He⁺ at 1 bohr from a hard wall, m = 1: a two-sided bound from Temple's inequality, and the terms that raise the lower bound

An electron moves at distance r from a nucleus of charge 2 fixed at the origin. A hard wall confines it to z ≥ −1. E is the lowest level with angular momentum 1 about the z axis. In atomic units
  H = −∇²/2 + V, with V = −2/r.
The task is to bound E from both sides, without a basis set. Proved bounds are rounded outwards at each step, starting from unrounded values. The window and the final percentages come from the printed energies, and a number after “at most” is rounded up.

The configurations are |z| ≤ r with z ≥ −1. The lowest state is unique and has no nodes beyond those that its symmetry forces, so it is χ times a function of r and z, where χ = x + iy. As ∇²χ = 0, ∇²(χf) = χΔf, where Δf = ∇²f + 2∇χ·∇f/χ. Then
  |∇r|² = 1, |∇z|² = 1, ∇r·∇z = z/r, Δr = 4/r, Δz = 0.

Let E₁ be the next level among states of this form, or the start of their continuum if there is none. On these states (H − E)(H − E₁) ≥ 0, as no level lies between. For a trial state with mean ⟨H⟩ < E₁ and variance σ² = ⟨H²⟩ − ⟨H⟩², that gives
  ⟨H⟩ − σ²/(E₁ − ⟨H⟩) ≤ E ≤ ⟨H⟩ (Temple's inequality).
E₁ may be replaced by a proved lower bound that is still above ⟨H⟩, but not by a variational estimate, which is too high. So first bound E₁ from below.

Leaving out the wall can only lower each level. What is left is K = −∇²/2 − 2/r. This is hydrogen-like, with levels −2/n², and among all states with this angular momentum about the axis there is one with n = 2 below those with n = 3. This proves E₁ ≥ −2/9 ≥ −0.223.

So use E₁ ≥ −0.223. Now take ψ = χwP exp(−S), where w = 1 + z vanishes on the wall. For any function g,
  H(χg exp(−S)) = χ(Wg + ∇S·∇g − Δg/2) exp(−S), with W = V + ΔS/2 − |∇S|²/2.
The variance is the mean square of Hψ/ψ − ⟨H⟩, the deviation of the local energy. Each round shows how much of it lies in a few regions, but chooses its term by scanning a fixed list of 19 terms for P and 1 for S. A constant in a denominator is tried at two values, and the better is used. Terms are ranked by the lower bound that they give. The best term, one of the next four, the one with the lowest ⟨H⟩ and a few drawn at random are shortlisted and optimized more thoroughly, and the best of them is kept. A large variational calculation, which is no part of the proof, is done first to set the regions and the constants, to measure gains and to judge when to stop.
The tables below are only computed. Those of the shortlists use unrounded values, and leave out near-ties with the best. For each state that is kept, P is optimized again after S is rounded, and ⟨H⟩ and σ² are enclosed by quadrature with rigorous error bounds.

Start with S = 0.7r and P = 1.
Then ⟨H⟩ ≈ −0.30229 and σ² ≤ 0.0102. Temple's correction is at most 0.0102/0.0792 ≤ 0.129, which proves −0.432 ≤ E ≤ −0.3022.

Round 1. Of four regions, which may overlap, those with the most variance are:
  region | probability | share of σ² | mean deviation there
  r < 1.3 | 1% | 39% | −0.43
  z < −0.027 | 2% | 56% | −0.36
  z > 3.2 | 28% | 7% | 0.051
With all the parameters optimized again for each shortlisted term:
  term | its coefficient | ⟨H⟩ | σ² | lower bound
  r² in P | 0.041 | −0.29785 | 0.00946 | −0.4242
  z/(2 + r) in P | −0.65 | −0.32512 | 0.00743 | −0.3979
  1/(2 + r) in P | 3.6 | −0.29778 | 0.00943 | −0.4239
  z in S | 0.19 | −0.32969 | 0.00764 | −0.4013
  1/(2 + r + z) in P | −88 | −0.33054 | 0.00309 | −0.3592
  rz in P | −0.0048 | −0.29953 | 0.00979 | −0.4274
Keep 1/(2 + r + z) in P. Rounded, S = 0.6r and P = 1 − 90/(2 + r + z).
Then ⟨H⟩ ≈ −0.33041 and σ² ≤ 0.00310. Temple's correction is at most 0.00310/0.107 ≤ 0.0290, which proves −0.3595 ≤ E ≤ −0.3304.

Round 2. Of four regions, which may overlap, those with the most variance are:
  region | probability | share of σ² | mean deviation there
  r < 1.3 | 4% | 35% | −0.09
  r > 5.3 | 18% | 17% | 0.052
  z < −0.027 | 6% | 52% | −0.03
With all the parameters optimized again for each shortlisted term:
  term | its coefficient | ⟨H⟩ | σ² | lower bound
  z/(2 + r) in P | −0.78 | −0.33341 | 0.00239 | −0.3550
  z in P | −0.10 | −0.32968 | 0.00304 | −0.3582
  z²/(2 + r) in P | −0.21 | −0.32994 | 0.00305 | −0.3585
  z in S | no gain (meaning under about 1% of what is left to gain)
Keep z/(2 + r) in P. Rounded, S = 0.54r and P = 1 − 15/(2 + r + z) − 0.8z/(2 + r).
Then ⟨H⟩ ≈ −0.33255 and σ² ≤ 0.00247. Temple's correction is at most 0.00247/0.109 ≤ 0.0227, which proves −0.3553 ≤ E ≤ −0.3325.

Round 3. Of four regions, which may overlap, those with the most variance are:
  region | probability | share of σ² | mean deviation there
  r < 1.3 | 5% | 39% | −0.08
  z < −0.027 | 6% | 54% | −0.03
  z > 3.2 | 15% | 17% | 0.048
With all the parameters optimized again for each shortlisted term:
  term | its coefficient | ⟨H⟩ | σ² | lower bound
  r²z² in P | no gain
  z in S | 0.30 | −0.33535 | 0.00147 | −0.3484
  z²/(2 + r) in P | 0.019 | −0.33378 | 0.00233 | −0.3548
  z²/r in P | no gain
  1/(5 + r²) in P | −0.99 | −0.33413 | 0.00229 | −0.3548
  r in P | no gain
Keep z in S. Rounded, S = 0.6r + 0.3z and P = 1 − 20/(2 + r + z) − 5.3z/(2 + r).
Then ⟨H⟩ ≈ −0.33548 and σ² ≤ 0.00147. Temple's correction is at most 0.00147/0.112 ≤ 0.0132, which proves −0.3487 ≤ E ≤ −0.3354.

Round 4. Of four regions, which may overlap, those with the most variance are:
  region | probability | share of σ² | mean deviation there
  r < 1.3 | 5% | 42% | −0.04
  r > 5.3 | 13% | 18% | 0.035
  z < −0.027 | 7% | 42% | −0.018
With all the parameters optimized again for each shortlisted term:
  term | its coefficient | ⟨H⟩ | σ² | lower bound
  r²z² in P | −0.00037 | −0.33470 | 0.00151 | −0.3482
  r in P | 0.16 | −0.33680 | 0.00126 | −0.3479
  1/(5 + r²) in P | −4.7 | −0.33666 | 0.00109 | −0.3463
  z in P | 0.15 | −0.33666 | 0.00128 | −0.3479
  r²z in P | 0.0012 | −0.33611 | 0.00137 | −0.3482
  1/(10 + r + z) in P | −9.1 | −0.33699 | 0.00120 | −0.3475
Keep 1/(5 + r²) in P, although 1/(10 + r + z) in P gives a lower ⟨H⟩. Rounded, S = 0.57r + 0.3z and P = 1 − 14/(2 + r + z) − 3.6z/(2 + r) − 5/(5 + r²).
Then ⟨H⟩ ≈ −0.336786 and σ² ≤ 0.00109. Temple's correction is at most 0.00109/0.113 ≤ 0.00965, which proves −0.34644 ≤ E ≤ −0.33678.

Round 5. Of four regions, which may overlap, those with the most variance are:
  region | probability | share of σ² | mean deviation there
  r < 1.3 | 6% | 41% | −0.024
  r > 5.3 | 12% | 25% | 0.034
  z < −0.027 | 7% | 63% | −0.010
With all the parameters optimized again for each shortlisted term:
  term | its coefficient | ⟨H⟩ | σ² | lower bound
  rz in P | 0.016 | −0.33786 | 8.48×10⁻⁴ | −0.3452
  1/(2 + r) in P | 38 | −0.33734 | 8.19×10⁻⁴ | −0.3445
  z in P | 0.13 | −0.33780 | 8.98×10⁻⁴ | −0.3456
  r²z in P | 0.0015 | −0.33763 | 9.03×10⁻⁴ | −0.3455
  1/(3 + r − z) in P | −1.1 | −0.33701 | 0.00105 | −0.3462
  z/(5 + r) in P | 1.4 | −0.33707 | 0.00103 | −0.3461
  rz² in P | no gain
Keep 1/(2 + r) in P, although rz in P gives a lower ⟨H⟩. Rounded, S = 0.64r + 0.3z and P = 1 − 90/(2 + r + z) − 23z/(2 + r) − 40/(5 + r²) + 37/(2 + r).
Then ⟨H⟩ ≈ −0.337255 and σ² ≤ 8.37×10⁻⁴. Temple's correction is at most 8.37×10⁻⁴/0.114 ≤ 0.00735, which proves −0.34461 ≤ E ≤ −0.33725.

Round 6. Of four regions, which may overlap, those with the most variance are:
  region | probability | share of σ² | mean deviation there
  r < 1.3 | 6% | 41% | −0.015
  r > 5.3 | 11% | 21% | 0.029
  z < −0.027 | 7% | 53% | 0.001
With all the parameters optimized again for each shortlisted term:
  term | its coefficient | ⟨H⟩ | σ² | lower bound
  z/(5 + r) in P | 4.8 | −0.33751 | 7.80×10⁻⁴ | −0.3443
  z⁴ in P | 0.030 | −0.33709 | 7.53×10⁻⁴ | −0.3437
  z³ in P | 0.058 | −0.33726 | 6.65×10⁻⁴ | −0.3431
  1/(10 + r + z) in P | −16 | −0.33807 | 6.92×10⁻⁴ | −0.3441
Keep z³ in P, although 1/(10 + r + z) in P gives a lower ⟨H⟩. Rounded, S = 0.68r + 0.4z and P = 1 + 58/(2 + r + z) + 19z/(2 + r) + 20/(5 + r²) − 30/(2 + r) + 0.07z³.
Then ⟨H⟩ ≈ −0.336880 and σ² ≤ 7.21×10⁻⁴. Temple's correction is at most 7.21×10⁻⁴/0.113 ≤ 0.00639, which proves −0.34327 ≤ E ≤ −0.33687.

Round 7. Of four regions, which may overlap, those with the most variance are:
  region | probability | share of σ² | mean deviation there
  r < 1.3 | 6% | 42% | −0.019
  r > 5.3 | 12% | 27% | 0.036
  z < −0.027 | 7% | 43% | 0.003
With all the parameters optimized again for each shortlisted term:
  term | its coefficient | ⟨H⟩ | σ² | lower bound
  z²/r in P | 0.26 | −0.33727 | 6.44×10⁻⁴ | −0.3429
  1/(20 + r²) in P | 130 | −0.33781 | 5.78×10⁻⁴ | −0.3429
  z² in P | 0.20 | −0.33741 | 5.38×10⁻⁴ | −0.3421
  z²/(5 + r) in P | 1.9 | −0.33753 | 5.37×10⁻⁴ | −0.3422
  1/(10 + r + z) in P | −22 | −0.33803 | 5.21×10⁻⁴ | −0.3426
Keep z² in P, although 1/(10 + r + z) in P gives a lower ⟨H⟩. Rounded, S = 0.7r + 0.54z and P = 1 + 33/(2 + r + z) + 14.8z/(2 + r) + 14/(5 + r²) − 18/(2 + r) + 0.09z³ + 0.21z².
Then ⟨H⟩ ≈ −0.337368 and σ² ≤ 5.54×10⁻⁴. Temple's correction is at most 5.54×10⁻⁴/0.114 ≤ 0.00486, which proves −0.34223 ≤ E ≤ −0.33736.
Only seven rounds were planned, so stop here.

The window is 0.0049 wide, at most 1.5% of the binding energy below the continuum for this symmetry at 0. The large variational calculation gives E ≈ −0.33857 and E₁ ≤ −0.166 (computed). So 75% of the window lies below E, and a better bound on E₁ could cut Temple's correction by at most 34%.